A particle in a polyiamond of 23 triangles

·· ▲A ▼B ▲C ▼D ·· ·· ··
▲E ▼F ▲G ▼H ▲I ▼J ▲K ▼L
▼M ▲N ▼O ▲P ▼Q ▲R ▼S ··
▲T ▼U ·· ▼V ·· ▼W ·· ··

These equilateral triangles of side 1 are joined along their common edges. Bound the lowest eigenvalue λ₁ of the continuum −∇² with hard walls. Which corners limit the accuracy?

Bounds are rounded outwards (lower ones down, upper ones up), and the tabulated levels μ are rounded down. Gaps come from the printed bounds.

The area is 23√3/4, so Faber–Krahn gives λ₁ ≥ 1.824. Along the three lattice directions, chord lengths ℓ are at most (4, 4, 4) in H; (4, 4, 3) in G, I, O, Q and R; (4, 3, 3) in F and P. Each chord costs at least π²/ℓ², |∇ψ|² is 2/3 of the three squared derivatives' sum, and no triangle, listed or not, has a smaller Σ1/ℓ² than the first, so λ₁ ≥ (2π²/3)(1/16 + 1/16 + 1/16) ≥ 1.233.

Crouzeix–Raviart functions are linear on each triangle and match only at edge midpoints. Their lowest level μ obeys μu = 16u − 4s, where s sums u over the other edges of an edge's two triangles. By Collatz–Wielandt, the largest s/u for any positive u on the 26 inner edges bounds μ from below:

edge | u | s | s/u ≤
AB | 20 | 36 + 33 = 69 | 3.450
AF | 36 | 20 + 36 + 69 = 125 | 3.473
BC | 33 | 20 + 29 + 65 = 114 | 3.455
CD | 29 | 33 + 65 = 98 | 3.380
CH | 65 | 33 + 29 + 85 + 79 = 226 | 3.477
EF | 36 | 36 + 20 + 69 = 125 | 3.473
EM | 20 | 36 + 33 = 69 | 3.450
FG | 69 | 36 + 36 + 85 + 84 = 241 | 3.493
GH | 85 | 65 + 69 + 84 + 79 = 297 | 3.495
GO | 84 | 69 + 85 + 64 + 75 = 293 | 3.489
HI | 79 | 65 + 85 + 51 + 74 = 275 | 3.482
IJ | 51 | 79 + 74 + 24 = 177 | 3.471
IQ | 74 | 79 + 51 + 71 + 57 = 258 | 3.487
JK | 24 | 51 + 13 + 19 = 83 | 3.459
KL | 13 | 24 + 19 = 43 | 3.308
KS | 19 | 24 + 13 + 29 = 66 | 3.474
MN | 33 | 20 + 64 + 31 = 115 | 3.485
NO | 64 | 84 + 33 + 31 + 75 = 223 | 3.485
NU | 31 | 33 + 64 + 9 = 106 | 3.420
OP | 75 | 84 + 64 + 71 + 42 = 261 | 3.480
PQ | 71 | 74 + 75 + 42 + 57 = 248 | 3.493
PV | 42 | 75 + 71 = 146 | 3.477
QR | 57 | 74 + 71 + 29 + 25 = 199 | 3.492
RS | 29 | 19 + 57 + 25 = 101 | 3.483
RW | 25 | 57 + 29 = 86 | 3.440
TU | 9 | 31 | 3.445

So μ ≥ 16 − 4×297/85 = 172/85, from GH. Liu's bound 1/λ₁ ≤ 1/μ + (0.1893h)² allows for what such functions miss on triangles of side h. With h = 1 it gives λ₁ ≥ 1.886. From above, take a continuous piecewise linear ψ with these values on the lattice with h = 1/2, where dots lie on the wall:

         ·   ·   ·   ·   ·
       ·   6   7   4   ·
     ·   9  14  12   ·   ·   ·   ·   ·
   ·   9  17  19  14   9   5   2   ·
 ·   6  14  19  18  14   9   4   ·
   ·   7  11  13  12   9   5   ·
     ·   4   ·   5   ·   3   ·
   ·   1   ·   ·   ·   ·   ·
 ·   ·   ·       ·       ·

With Σψ² = 3409 and Σψψ′ = 8479 over neighbouring pairs, λ₁ ≤ 32(10227 − 8479)/(10227 + 8479) ≤ 2.991. On finer meshes, the same two methods give:

h | edges | μ | lower | upper | gap/upper | time
1/2 | 121 | 2.401 | 2.350 | 2.983 | 21% | 8 ms
1/4 | 518 | 2.5395 | 2.525 | 2.761 | 8.5% | 10 ms
1/8 | 2140 | 2.597 | 2.593 | 2.687 | 3.5% | 40 ms
1/16 | 8696 | 2.621 | 2.620 | 2.659 | 1.5% | 0.3 s (also bounding λ₂ to λ₅)

The finest mesh also proves λ₂ ≥ ρ = 5.09. For a normalized trial state u of energy Λ < ρ and a field σ with div σ = −Λu, let η² = ∫|σ − ∇u|². Lehmann–Goerisch gives 1/λ₁ ≤ 1/Λ + ρη²/(Λ²(ρ − Λ)).

degree | triangles | η² | lower | upper Λ | gap/upper | time
2 | 92 | 0.071 | 2.54 | 2.69 | 5.6% | 10 ms
4 | 92 | 0.0187 | 2.612 | 2.651 | 1.5% | 20 ms
2 | 180, graded | 0.0099 | 2.627 | 2.648 | 0.79% | 10 ms
4 | 268, graded | 8.72×10⁻⁵ | 2.63892 | 2.639111 | 0.0072% | 40 ms

At a corner of angle θ, ψ grows as r to the power 180°/θ. With degree 4 and no grading, the small triangles that touch singular corners hold these shares of η²:

corner shared by | angle | exponent | share
CDHIJ | 300° | 3/5 | 40.3%
NOPUV | 300° | 3/5 | 33.1%
PQRVW | 300° | 3/5 | 25.2%
MNTU | 240° | 3/4 | 0.9%
the other three together | – | – | 0.1%

The rest of the mesh holds 0.4%.